# Completing a square for each off-diagonal term: 6 electrons in 4 orbitals of Co(CO)₄⁻ with its Co–C8 bond stretched to 2.80 Å

Co(CO)₄⁻, tetrahedral at the metal, with its Co–C8 bond stretched from 1.79 to 2.80 Å. Bond lengths in Å: Co–C6 1.79. We keep 6 electrons in 4 localized RHF/6-31G orbitals, and freeze the other 78. Filled in the mean field: 1 = sp(C2), 2 = d(Co), 3 = π(Co–C6). Empty: 4 = π*(Co–C6). Only the repulsion integrals that round to at least 20 millihartree in size are kept, and the mean field of the others is included in h.

H = Σ h_pq E_pq + ½ Σ (pq|rs) (E_pq E_rs − δ_qr E_ps), where E_pq = a†_p↑ a_q↑ + a†_p↓ a_q↓. It is defined by these rounded integrals, in units of 5 millihartree, with h_pq = h_qp and (pq|rs) = (qp|rs) = (rs|pq). Any others are zero.
h11 = −483, h22 = −465, h33 = −351, h44 = −374, h12 = 12, h13 = 27, h14 = 6, h23 = 8, h34 = −89
(11|11) = 126, (11|22) = 71, (11|33) = 55, (11|44) = 60, (22|22) = 133, (22|33) = 74, (22|44) = 106, (33|33) = 65, (33|44) = 78, (44|44) = 110
(34|34) = 22
(11|12) = −4, (11|13) = −10, (11|14) = 8, (11|23) = −4, (11|34) = 9, (22|13) = −6, (22|14) = −7, (22|34) = 32, (33|34) = 6, (44|13) = −4, (44|14) = −7, (44|34) = 19

Proved bounds are rounded outwards, the gaps between them come from the printed numbers, and a number after “at most” is rounded up. Means, estimates and other approximate numbers below are rounded one at a time, so a list of them can miss its exact total in the last digit, and one that shows as zero may just be small. The bounds and gains that are used to compare choices come from unrounded coefficients, so a proof with rounded ones can differ from them. Choices that are combined are tuned again together, so their gains do not simply add.

The aim is to bound the lowest energy E with three up and three down electrons from below, by using the Cauchy–Schwarz inequality to trade every term that moves electrons for terms that only count them.

## A trial state

H is small enough to diagonalize numerically, so we use the ground state and its energy to choose a short trial state, allowing up to nine configurations and 30 determinants in all. For an upper bound, mix these configurations, where |22↑↓⟩ means a†_1↑ a†_1↓ a†_2↑ a†_2↓ a†_3↑ a†_4↓ acting on the vacuum, and so on:
φ1 = |2220⟩
φ2 = |2202⟩
φ3 = |22↑↓⟩ − |22↓↑⟩
The determinant |2220⟩ has the energy −2·483 − 2·465 − 2·351 + 126 + 133 + 65 + 4·71 + 4·55 + 4·74 = −1474. By the Slater–Condon rules, the lower triangle of ⟨φi|H + 1474|φj⟩ is
φ1: 0
φ2: 22, 147
φ3: −2, 24, 172
Take ψ = 100 φ1 − 15 φ2 + 3 φ3. Then ⟨ψ|H + 1474|ψ⟩ = −34737 and ⟨ψ|ψ⟩ = 10243, so E ≤ −1474 − 34737/10243 ≤ −1477.39.

## The terms to pay for

Write a1 = a_1↑ and b1 = a_1↓, x1 = a1†a1 and y1 = b1†b1 for their occupations, x1′ = 1 − x1, and so on. Let D be the part of H that is diagonal in these occupations. The ground state can be taken even or odd under reversing all spins. Then a term and its mirror image have the same mean, so we add their coefficients, and we average over each determinant and its mirror image. Measured from −1474, D has the values
|2220⟩ 0, |2↑2↓⟩ 28, |22↑↓⟩ 64, |2022⟩ 87, |2↑↓2⟩ 92, |↑22↓⟩ 137, |2202⟩ 147, |↑↓22⟩ 180, |↑2↓2⟩ 228, |0222⟩ 390

The amplitude of a single hop can depend on the other occupations. Wherever the hop can act, we can rewrite it by using x + x′ = 1 and the fixed numbers of electrons: the x′ add up to 1 and the y′ add up to 1. We choose the form whose pieces will be cheapest, which usually means factors that are rarely 1 in ψ:
a2†a1: 24 − 8 y1 becomes 24 y1′ + 16 y1
a3†a1: 54 − 20 y1 − 12 x2 − 12 y2 − 8 x4 − 8 y4 becomes 14 y1′ + 6 y2′ − 6 y3′ + 2 y4′
a3†a2: 16 − 8 x1 − 8 y1 becomes 8 y1′
a4†a1: 12 + 16 y1 − 14 x2 − 14 y2 − 14 y4 becomes −30 y1′ − 14 y3′
a4†a3: −178 + 18 x1 + 18 y1 + 64 x2 + 64 y2 + 12 y3 + 38 y4 becomes 18 y1′ − 28 y2′ + 24 y3′ − 2 y4′

The rest of H is then Σ t (X + X†), with these terms.

| term | X | t | 2t ⟨X⟩ in ψ |
| --- | --- | --- | --- |
| 1 | a3†b4†b3a4 | 22 | 0.04 |
| 2 | a4†b4†b3a3 | 22 | −6.44 |
| 3 | y1a2†a1 | 16 | 0.00 |
| 4 | y1′a2†a1 | 24 | 0.00 |
| 5 | y1′a3†a1 | 14 | 0.00 |
| 6 | y2′a3†a1 | 6 | 0.00 |
| 7 | y3′a3†a1 | −6 | 0.00 |
| 8 | y4′a3†a1 | 2 | 0.00 |
| 9 | y1′a3†a2 | 8 | 0.00 |
| 10 | y1′a4†a1 | −30 | 0.00 |
| 11 | y3′a4†a1 | −14 | 0.00 |
| 12 | y1′a4†a3 | 18 | 0.00 |
| 13 | y2′a4†a3 | −28 | 0.00 |
| 14 | y3′a4†a3 | 24 | −0.21 |
| 15 | y4′a4†a3 | −2 | −0.12 |

## Choosing how to factor each term

If X = ±A†B, and α and β are positive with αβ ≥ t², then
α A†A + β B†B + t (X + X†) = (αA ± tB)†(αA ± tB)/α + (β − t²/α) B†B ≥ 0.
So the term can be traded for −α A†A − β B†B, which is diagonal. In a state where these two have the means p and q, the best ratio is α/β = q/p, and the trade costs 2|t| √(pq). We want the factoring with the smallest pq, among those with at most two fermion operators in each factor. To estimate p and q, use ψ, adding 0.001 to the probability of every determinant, without normalizing again, so that none is free.

Term 1, a3†b4†b3a4:
(b4a3)†(b3a4): ⟨x3y4⟩ ≈ 0.00988 and ⟨x4y3⟩ ≈ 0.00988, which costs about 0.43
−(b3†a3)†(b4†a4): ⟨x3y3′⟩ ≈ 0.0039 and ⟨x4y4′⟩ ≈ 0.0039, which costs about 0.17
(a4†a3)†(b4†b3): ⟨x3x4′⟩ ≈ 0.9812 and ⟨y3y4′⟩ ≈ 0.9812, which costs about 43.17
(b3†b4)†(a3†a4): ⟨y3′y4⟩ ≈ 0.0268 and ⟨x3′x4⟩ ≈ 0.0268, which costs about 1.18
−(a4†b4)†(a3†b3): ⟨x4′y4⟩ ≈ 0.0039 and ⟨x3′y3⟩ ≈ 0.0039, which costs about 0.17
(a4†b3†)†(a3†b4†): ⟨x4′y3′⟩ ≈ 0.0019 and ⟨x3′y4′⟩ ≈ 0.0019, which costs about 0.08
Take (a4†b3†)†(a3†b4†).

Term 2, a4†b4†b3a3:
(b4a4)†(b3a3): ⟨x4y4⟩ ≈ 0.031 and ⟨x3y3⟩ ≈ 0.985, which costs about 7.69
−(b3†a4)†(b4†a3): ⟨x4y3′⟩ ≈ 0.025 and ⟨x3y4′⟩ ≈ 0.979, which costs about 6.88
(a3†a4)†(b4†b3): ⟨x3′x4⟩ ≈ 0.0268 and ⟨y3y4′⟩ ≈ 0.9812, which costs about 7.14
(b3†b4)†(a4†a3): ⟨y3′y4⟩ ≈ 0.0268 and ⟨x3x4′⟩ ≈ 0.9812, which costs about 7.14
−(a3†b4)†(a4†b3): ⟨x3′y4⟩ ≈ 0.025 and ⟨x4′y3⟩ ≈ 0.979, which costs about 6.88
(a3†b3†)†(a4†b4†): ⟨x3′y3′⟩ ≈ 0.02297 and ⟨x4′y4′⟩ ≈ 0.97728, which costs about 6.59
Take (a3†b3†)†(a4†b4†).

Term 13, y2′a4†a3:
(b2†a4)†(b2†a3): ⟨x4y2′⟩ ≈ 0.003 and ⟨x3y2′⟩ ≈ 0.003, which costs about 0.17
−(a3†b2†)†(a4†b2†): ⟨x3′y2′⟩ ≈ 0.001 and ⟨x4′y2′⟩ ≈ 0.001, which costs about 0.06
(y2′)†(a4†a3): ⟨y2′⟩ ≈ 0.004 and ⟨x3x4′⟩ ≈ 0.981, which costs about 3.51
(a3†a4)†(y2′): ⟨x3′x4⟩ ≈ 0.027 and ⟨y2′⟩ ≈ 0.004, which costs about 0.58
Take −(a3†b2†)†(a4†b2†).

Term 14, y3′a4†a3:
(b3†a4)†(b3†a3): ⟨x4y3′⟩ ≈ 0.0250 and ⟨x3y3′⟩ ≈ 0.0039, which costs about 0.47
−(a3†b3†)†(a4†b3†): ⟨x3′y3′⟩ ≈ 0.0230 and ⟨x4′y3′⟩ ≈ 0.0019, which costs about 0.32
(y3′)†(a4†a3): ⟨y3′⟩ ≈ 0.02684 and ⟨x3x4′⟩ ≈ 0.98116, which costs about 7.79
(a3†a4)†(y3′): ⟨x3′x4⟩ ≈ 0.0268 and ⟨y3′⟩ ≈ 0.0268, which costs about 1.29
Take −(a3†b3†)†(a4†b3†).

## Balancing the squares

Factor the other terms by the same rule. The bound will be the lowest value of what is left of D, so no determinant may be lowered too far. Each proof is tuned with a small margin for rounding and a slight preference for small α and β, which can lower its bound a little. With the ratios that suit ψ, |22↑↓⟩ would be left at about −28.6. Shifting the ratios numerically, to make the lowest value as high as possible, gives these.

| term | t | X | α A†A | β B†B | slack in ψ |
| --- | --- | --- | --- | --- | --- |
| 1 | 22 | (a4†b3†)†(a3†b4†) | 22 x4′y3′ | 22 x3′y4′ | 0.08 |
| 2 | 22 | (a3†b3†)†(a4†b4†) | 139 x3′y3′ | 3.49 x4′y4′ | 0.02 |
| 3 | 16 | −(a1†b1)†(a2†b1) | 16 x1′y1 | 16 x2′y1 | 0.00 |
| 4 | 24 | −(a1†b1†)†(a2†b1†) | 24 x1′y1′ | 24 x2′y1′ | 0.00 |
| 5 | 14 | −(a1†b1†)†(a3†b1†) | 14 x1′y1′ | 14 x3′y1′ | 0.00 |
| 6 | 6 | −(a1†b2†)†(a3†b2†) | 6 x1′y2′ | 6 x3′y2′ | 0.00 |
| 7 | −6 | −(a1†b3†)†(a3†b3†) | 92 x1′y3′ | 0.4 x3′y3′ | 0.01 |
| 8 | 2 | −(a1†b4†)†(a3†b4†) | 12 x1′y4′ | 0.34 x3′y4′ | 0.00 |
| 9 | 8 | −(a2†b1†)†(a3†b1†) | 8 x2′y1′ | 8 x3′y1′ | 0.00 |
| 10 | −30 | −(a1†b1†)†(a4†b1†) | 30 x1′y1′ | 30 x4′y1′ | 0.00 |
| 11 | −14 | −(a1†b3†)†(a4†b3†) | 90.1 x1′y3′ | 2.18 x4′y3′ | 0.00 |
| 12 | 18 | −(a3†b1†)†(a4†b1†) | 18 x3′y1′ | 18 x4′y1′ | 0.00 |
| 13 | −28 | −(a3†b2†)†(a4†b2†) | 28 x3′y2′ | 28 x4′y2′ | 0.00 |
| 14 | 24 | −(a3†b3†)†(a4†b3†) | 9.99 x3′y3′ | 57.7 x4′y3′ | 0.06 |
| 15 | −2 | −(a3†b4†)†(a4†b4†) | 30 x3′y4′ | 0.14 x4′y4′ | 0.05 |

What is left of D is
|2220⟩ −3.63, |2↑2↓⟩ 6, |22↑↓⟩ −3.11, |2022⟩ 71, |2↑↓2⟩ 67, |↑22↓⟩ 99, |2202⟩ −2.39, |↑↓22⟩ 153, |↑2↓2⟩ 108.95, |0222⟩ 322
Its lowest value gives E ≥ −1474 − 3.63 = −1477.63. That is at most 0.24 below the upper bound. The slacks in the table account for 0.22, and determinants that are left above the lowest for 0.03. Rounding accounts for the remaining −0.01.

## Looking for better squares

No ratios can do much better with these squares, because they can't rule out a mixture of determinants with about these probabilities, each including its mirror image, in which the terms lower the energy by as much as the squares allow:
|2220⟩ 0.968, |2↑2↓⟩ 0.0000025, |22↑↓⟩ 0.0079, |↑22↓⟩ 0.0000011, |2202⟩ 0.024, |↑2↓2⟩ 0.000032
These are rounded, and any under 0.000001 are left out, so they may not add up to exactly 1.

A new square can help only if it rules that mixture out.
- Another factoring can help only if its pq is smaller for the mixture.
- Putting 1 = a†a + aa† between A† and B, for any spin orbital, gives factors with one more fermion operator, which lower fewer determinants.
- A square of two products lets its term lower the energy, whatever its sign in ψ. If the term doesn't really lower the energy, add a third product that cancels the other two on ψ. Its cross terms change other terms' coefficients.

For each term, we scan all the other factorings, and all the ways to insert 1 just once in its present factoring, to find which cost least for the mixture. We also scan the terms' factors for a third product that cancels well. The candidates are the most promising few of each kind, judged by their costs and by the terms' signs in ψ.

With the best unrounded ratios, the squares so far give about −1477.57. Here are the candidates that the scan picks, with costs from the unrounded probabilities, and each with the rise from that when all the ratios are balanced again (computed, not proved).
1. Square a4†b3† + a3†b4† − 0.4 a3†b3† for term 1. That term's full cost for the mixture is 0.17, and it contributes 0.04 in ψ. Rise: 0.17.
2. Insert y2 + y2′ in term 3, for −(a1†b2b1)†(a2†b2b1) − (a1†b2†b1)†(a2†b2†b1). Its cost for the mixture goes from 0.00 to 0.00. Rise: 0.00.
3. Factor some of term 6 as (b2†a3)†(b2†a1). Its cost for the mixture goes from 0.00 to 0.00. Rise: 0.00.
4. Factor some of term 9 as (b1†a3)†(b1†a2). Its cost for the mixture goes from 0.00 to 0.00. Rise: 0.00.
5. Square a1†b3† + a4†b3† − 0.2 a3†b3† for term 11. That term's full cost for the mixture is 0.01, and it contributes 0.00 in ψ. Rise: 0.00.
6. Square a3†b3† − a4†b3† + 0.12 a4†b4† for term 14. That term's full cost for the mixture is 0.46, and it contributes −0.21 in ψ. Rise: 0.00.
We add them in turn, largest rise first, and keep up to four that each gain more than 0.03 plus 6% of the gap to the upper bound, both alone and on top of those already kept. If together they close less than 15% of that gap, we keep none.
Take candidate 1, for a bound of about −1477.40.

We scan again, and try five candidates, but none raises the bound by as much as 0.01 (computed, not proved).

## The improved proof

With |A|² = A†A, subtract
30|a4†b3† + a3†b4† − 0.4 a3†b3†|², which takes 30 x4′y3′ + 30 x3′y4′ + 4.8 x3′y3′ from D
That leaves t = −8 for term 1 and t = 0 for term 14.

| term | t | X | α A†A | β B†B | slack in ψ |
| --- | --- | --- | --- | --- | --- |
| 1 | −8 | (a4†b3†)†(a3†b4†) | 8 x4′y3′ | 8 x3′y4′ | 0.00 |
| 2 | 22 | (a3†b3†)†(a4†b4†) | 144 x3′y3′ | 3.37 x4′y4′ | 0.01 |
| 3 | 16 | −(a1†b1)†(a2†b1) | 16 x1′y1 | 16 x2′y1 | 0.00 |
| 4 | 24 | −(a1†b1†)†(a2†b1†) | 24 x1′y1′ | 24 x2′y1′ | 0.00 |
| 5 | 14 | −(a1†b1†)†(a3†b1†) | 14 x1′y1′ | 14 x3′y1′ | 0.00 |
| 6 | 6 | −(a1†b2†)†(a3†b2†) | 6 x1′y2′ | 6 x3′y2′ | 0.00 |
| 7 | −6 | −(a1†b3†)†(a3†b3†) | 90 x1′y3′ | 0.4 x3′y3′ | 0.01 |
| 8 | 2 | −(a1†b4†)†(a3†b4†) | 7.3 x1′y4′ | 0.55 x3′y4′ | 0.00 |
| 9 | 8 | −(a2†b1†)†(a3†b1†) | 8 x2′y1′ | 8 x3′y1′ | 0.00 |
| 10 | −30 | −(a1†b1†)†(a4†b1†) | 30 x1′y1′ | 30 x4′y1′ | 0.00 |
| 11 | −14 | −(a1†b3†)†(a4†b3†) | 51.1 x1′y3′ | 3.84 x4′y3′ | 0.00 |
| 12 | 18 | −(a3†b1†)†(a4†b1†) | 18 x3′y1′ | 18 x4′y1′ | 0.00 |
| 13 | −28 | −(a3†b2†)†(a4†b2†) | 28 x3′y2′ | 28 x4′y2′ | 0.00 |
| 15 | −2 | −(a3†b4†)†(a4†b4†) | 54 x3′y4′ | 0.08 x4′y4′ | 0.01 |

What is left of D is
|2220⟩ −3.45, |2↑2↓⟩ 6, |22↑↓⟩ −3.195, |2022⟩ 71, |2↑↓2⟩ 67, |↑22↓⟩ 101.35, |2202⟩ −2.2, |↑↓22⟩ 153, |↑2↓2⟩ 129.45, |0222⟩ 322
Its lowest value gives E ≥ −1474 − 3.45 = −1477.45. That is at most 0.06 below the upper bound. The slacks in the table account for 0.03, the squares of three products for 0.00, and determinants that are left above the lowest for 0.03.

## Result

So −1477.45 ≤ E ≤ −1477.39 is proved for this Hamiltonian. The window is 0.06 wide (about 0.30 millihartree), against the 3.39 by which the upper bound lies below the lowest determinant. Diagonalizing in floating point gives E ≈ −1477.40, which isn't part of the proof.